Binary alloy on the bcc lattice, with V₁, V₂ and W

The infinite bcc lattice consists of the integer points (x, y, z) with all three coordinates even or all odd, with metric R² = x² + y² + z². Each site has an occupation n = 0 or 1, and H = Σ V nᵢnⱼ + Σ W nᵢnⱼnₖ, counting each pair once, with couplings labelled by symmetry class. A solute atom has n = 1, and a host atom n = 0. W acts on every image of the triangle (0,0,0), (2,0,0), (1,1,1) (12 per site).

class | R² | example | pairs per site
1 | 3 | (0,0,0) to (1,1,1) | 4
2 | 4 | (0,0,0) to (2,0,0) | 3

Bound the least energy per site E₀ at each concentration θ from 0 to 1, for (V₁, V₂, W) = (3, −1, 1), (6, 3, 1), (6, 6, 1), (−6, 5, 3), (20, 17, −4), (20, −18, −3), (−10, 9, 1), (10, 5, −2) and (5, 5, −2).

With spatial averages θ = ⟨n⟩, P = ⟨nᵢnⱼ⟩ and T = ⟨nᵢnⱼnₖ⟩, the energy per site is E = 4V₁P₁ + 3V₂P₂ + 12WT. An inequality that holds in every state of a small cluster can be averaged over all the cluster's symmetry images. That makes it a linear constraint on these moments in any configuration, periodic or not. Below, a, b, c, … are the values on a cluster's sites, in order, and brackets give the classes of their pairs. Coexisting domains of two structures attain the chord between their points (θ, E). Kanamori's method proves a chord to be E₀ by writing E minus the chord as a sum of nonnegative terms.

For (3, −1, 1), E = 12P₁ − 3P₂ + 12T. A search of periodic cells suggests these structures, with moments (θ, P₁, P₂, T):
I: the pure host; (0, 0, 0, 0); E = 0
II: solute atoms only where x ≡ 0 mod 2 (2-site cell, B2 order); (1/2, 0, 1/2, 0); E = −3/2
III: host atoms only where x + y + z ≡ 0 mod 4 (4-site cell, D0₃ order); (3/4, 1/2, 1/2, 1/4); E = 15/2
IV: the pure solute; (1, 1, 1, 1); E = 21

On the triangle a (0,0,0), b (2,0,0), c (1,1,1) [ac, bc in class 1; ab in 2; abc in T], ⟨a(1−b)(1−c) + b(1−a)(1−c)⟩ = 2θ − 2P₁ − 2P₂ + 2T, so L₁ = θ − P₁ − P₂ + T ≥ 0.
Chord I–II is exact, as E + 3θ = 3L₁ + 15P₁ + 9T ≥ 0.
On (0,0,0), (1,1,1) [in class 1], L₂ = ⟨(1−a)(1−b)⟩ = 1 − 2θ + P₁ ≥ 0.
On the tetrahedron a (0,0,0), b (2,0,0), c (1,−1,1), d (1,1,1) [ac, ad, bc, bd in 1; ab, cd in 2], the integer N = a+b+c+d has ⟨N⟩ = 4θ and ⟨N²⟩ = 4θ + 8P₁ + 4P₂, so (N−2)(N−3) ≥ 0 gives L₃ = 3 − 8θ + 4P₁ + 2P₂ ≥ 0.
Chord II–III is exact, as E − (36θ − 39/2) = 12L₁ + 6L₂ + (9/2)L₃ ≥ 0.
On (0,0,0), (2,0,0) [in class 2], L₄ = ⟨(1−a)(1−b)⟩ = 1 − 2θ + P₂ ≥ 0.
Chord III–IV is exact, as E − (54θ − 33) = 12L₁ + 24L₂ + 9L₄ ≥ 0.

The formation energies E − 21θ are −12 (II) and −33/4 (III). A linear program at fixed θ also bounds E₀, starting from the range that the one-site moment leaves each term alone (Fréchet's inequalities). The table gives its bound at the θ of II and III as larger clusters are admitted, and the worst gap there, relative to the 21/4 by which II beats a random arrangement with the same θ, which has E = 15/4.

θ | 1/2 | 3/4 | gap
each term alone (Fréchet) | −3/2 | 27/4 | 14%
plus L on ≤ 3 sites | −3/2 | 15/2 | 0
plus L on ≤ 4 sites | −3/2 | 15/2 | 0

For (6, 3, 1), E = 24P₁ + 9P₂ + 12T. The candidates are:
I: θ = 0, E = 0
V: solute atoms only where x + y + z ≡ 0 mod 4 (4-site cell, D0₃ order); (1/4, 0, 0, 0); E = 0
II: θ = 1/2, E = 9/2
III: θ = 3/4, E = 39/2
IV: θ = 1, E = 45

Chord I–V is exact, as E = 24P₁ + 9P₂ + 12T ≥ 0.
On the sites of L₃, N = a+b+c+d has ⟨N⟩ = 4θ and ⟨N²⟩ = 4θ + 8P₁ + 4P₂, so (N−1)(N−2) ≥ 0 gives L₅ = 1 − 4θ + 4P₁ + 2P₂ ≥ 0.
Chord V–II is exact, as E − (18θ − 9/2) = (9/2)L₅ + 6P₁ + 12T ≥ 0.
On the tetrahedron a (0,0,0), b (2,0,0), c (1,−1,1), d (1,1,1), add these lines, whose means follow the arrows:
  a + b + c + d → 4θ
  −2(ac + ad + bc + bd) → −8P₁
  −2(ab + cd) → −4P₂
  3(abc + abd + acd + bcd) → 12T
Over 2⁴ states the least sum is 0, so L₆ = θ − 2P₁ − P₂ + 3T ≥ 0.
Chord II–III is exact, as E − (60θ − 51/2) = 6L₂ + (13/2)L₃ + 4L₆ ≥ 0.
Chord III–IV is exact, as E − (102θ − 57) = 12L₁ + 36L₂ + 21L₄ ≥ 0.
The formation energies E − 45θ are −45/4 (V), −18 (II) and −57/4 (III).

For (6, 6, 1), E = 24P₁ + 18P₂ + 12T. The candidates are:
I: θ = 0, E = 0
V: θ = 1/4, E = 0
VI: solute atoms only where x + y + z ≡ 0, 1 mod 4 (4-site cell, B32 order); (1/2, 1/4, 0, 0); E = 6
III: θ = 3/4, E = 24
IV: θ = 1, E = 54

Chord I–V is exact, as E = 24P₁ + 18P₂ + 12T ≥ 0.
Chord V–VI is exact, as E − (24θ − 6) = 6L₅ + 6P₂ + 12T ≥ 0.
Chord VI–III is exact, as E − (72θ − 30) = 8L₃ + 6L₄ + 4L₆ ≥ 0.
Chord III–IV is exact, as E − (120θ − 66) = 12L₁ + 36L₂ + 30L₄ ≥ 0.
The formation energies E − 54θ are −27/2 (V), −21 (VI) and −33/2 (III).

For (−6, 5, 3), E = −24P₁ + 15P₂ + 36T. The candidates are:
I: θ = 0, E = 0
VI: θ = 1/2, E = −6
III: θ = 3/4, E = 9/2
IV: θ = 1, E = 27

Chord I–VI is exact, as E + 12θ = 12L₆ + 27P₂ ≥ 0.
Chord VI–III is exact, as E − (42θ − 27) = 27L₄ + 12L₆ ≥ 0.
Chord III–IV is exact, as E − (90θ − 63) = 36L₁ + 12L₂ + 51L₄ ≥ 0.
The formation energies E − 27θ are −39/2 (VI) and −63/4 (III). At θ = 1/2 the linear program's bound, with Fréchet's inequalities always kept, drops from −6 to −12 without L₆. No other single L matters there.

For (20, 17, −4), E = 80P₁ + 51P₂ − 48T. The candidates are:
I: θ = 0, E = 0
V: θ = 1/4, E = 0
VI: θ = 1/2, E = 20
IV: θ = 1, E = 83

On (0,0,0), (2,0,0), (1,1,1) [ab in class 2; abc in T], L₇ = ⟨ab(1−c)⟩ = P₂ − T ≥ 0.
Chord I–V is exact, as E = 48L₇ + 80P₁ + 3P₂ ≥ 0.
On the sites of L₆, add:
  −4(a + b + c + d) → −16θ
  4(ac + ad + bc + bd) → 16P₁
  4(ab + cd) → 8P₂
  −3(abc + abd + acd + bcd) → −12T
Over 2⁴ states the least sum is −4, so L₈ = 1 − 4θ + 4P₁ + 2P₂ − 3T ≥ 0.
Chord V–VI is exact, as E − (80θ − 20) = 20L₈ + 11P₂ + 12T ≥ 0.
On the sites of L₁, L₉ = ⟨(1−a)(1−b)(1−c)⟩ = 1 − 3θ + 2P₁ + P₂ − T ≥ 0.
Chord VI–IV is exact, as E − (126θ − 43) = 11L₄ + 8L₈ + 24L₉ ≥ 0.
The formation energies E − 83θ are −83/4 (V) and −43/2 (VI).

For (20, −18, −3), E = 80P₁ − 54P₂ − 36T. The candidates are:
I: θ = 0, E = 0
II: θ = 1/2, E = −27
IV: θ = 1, E = −10

On (0,0,0), (2,0,0), (1,1,1) [ac, bc in class 1; abc in T], ⟨ac(1−b) + bc(1−a)⟩ = 2P₁ − 2T, so L₁₀ = P₁ − T ≥ 0.
Chord I–II is exact, as E + 54θ = 54L₁ + 90L₁₀ + 44P₁ ≥ 0.
Chord II–IV is exact, as E − (34θ − 44) = 54L₁ + 44L₂ + 90L₁₀ ≥ 0.

For (−10, 9, 1), E = −40P₁ + 27P₂ + 12T. The candidates are:
I: θ = 0, E = 0
VI: θ = 1/2, E = −10
IV: θ = 1, E = −1

On (0,0,0), (2,0,0), (1,1,1) [ac, bc in 1; ab in 2], (a+b−c)(a+b−c−1) ≥ 0 gives L₁₁ = θ − 2P₁ + P₂ ≥ 0.
Chord I–VI is exact, as E + 20θ = 20L₁₁ + 7P₂ + 12T ≥ 0.
On the sites of L₁₀, L₁₂ = ⟨c(1−a)(1−b)⟩ = θ − 2P₁ + T ≥ 0.
Chord VI–IV is exact, as E − (18θ − 19) = 19L₄ + 8L₁₁ + 12L₁₂ ≥ 0.

For (10, 5, −2), E = 40P₁ + 15P₂ − 24T. The candidates are:
I: θ = 0, E = 0
V: θ = 1/4, E = 0
II: θ = 1/2, E = 15/2
IV: θ = 1, E = 31

Chord I–V is exact, as E = 15L₇ + 9L₁₀ + 31P₁ ≥ 0.
Chord V–II is exact, as E − (30θ − 15/2) = (17/6)L₅ + (14/3)L₈ + 10L₁₀ ≥ 0.
Chord II–IV is exact, as E − (47θ − 16) = (17/2)L₂ + (15/2)L₈ + (3/2)L₁₀ ≥ 0.
The formation energies E − 31θ are −31/4 (V) and −8 (II).

For (5, 5, −2), E = 20P₁ + 15P₂ − 24T. The candidates are:
I: θ = 0, E = 0
V: θ = 1/4, E = 0
IV: θ = 1, E = 11

Chord I–V is exact, as E = 15L₇ + 9L₁₀ + 11P₁ ≥ 0.
Chord V–IV is exact, as E − ((44/3)θ − 11/3) = (23/3)L₇ + (11/3)L₈ + (16/3)L₁₀ ≥ 0.
At θ = 1/4 the linear program's bound drops from 0 to −1/2 without L₇ and −1 without L₁₀. No other single L matters there.

The searches whose results were kept took 1 s.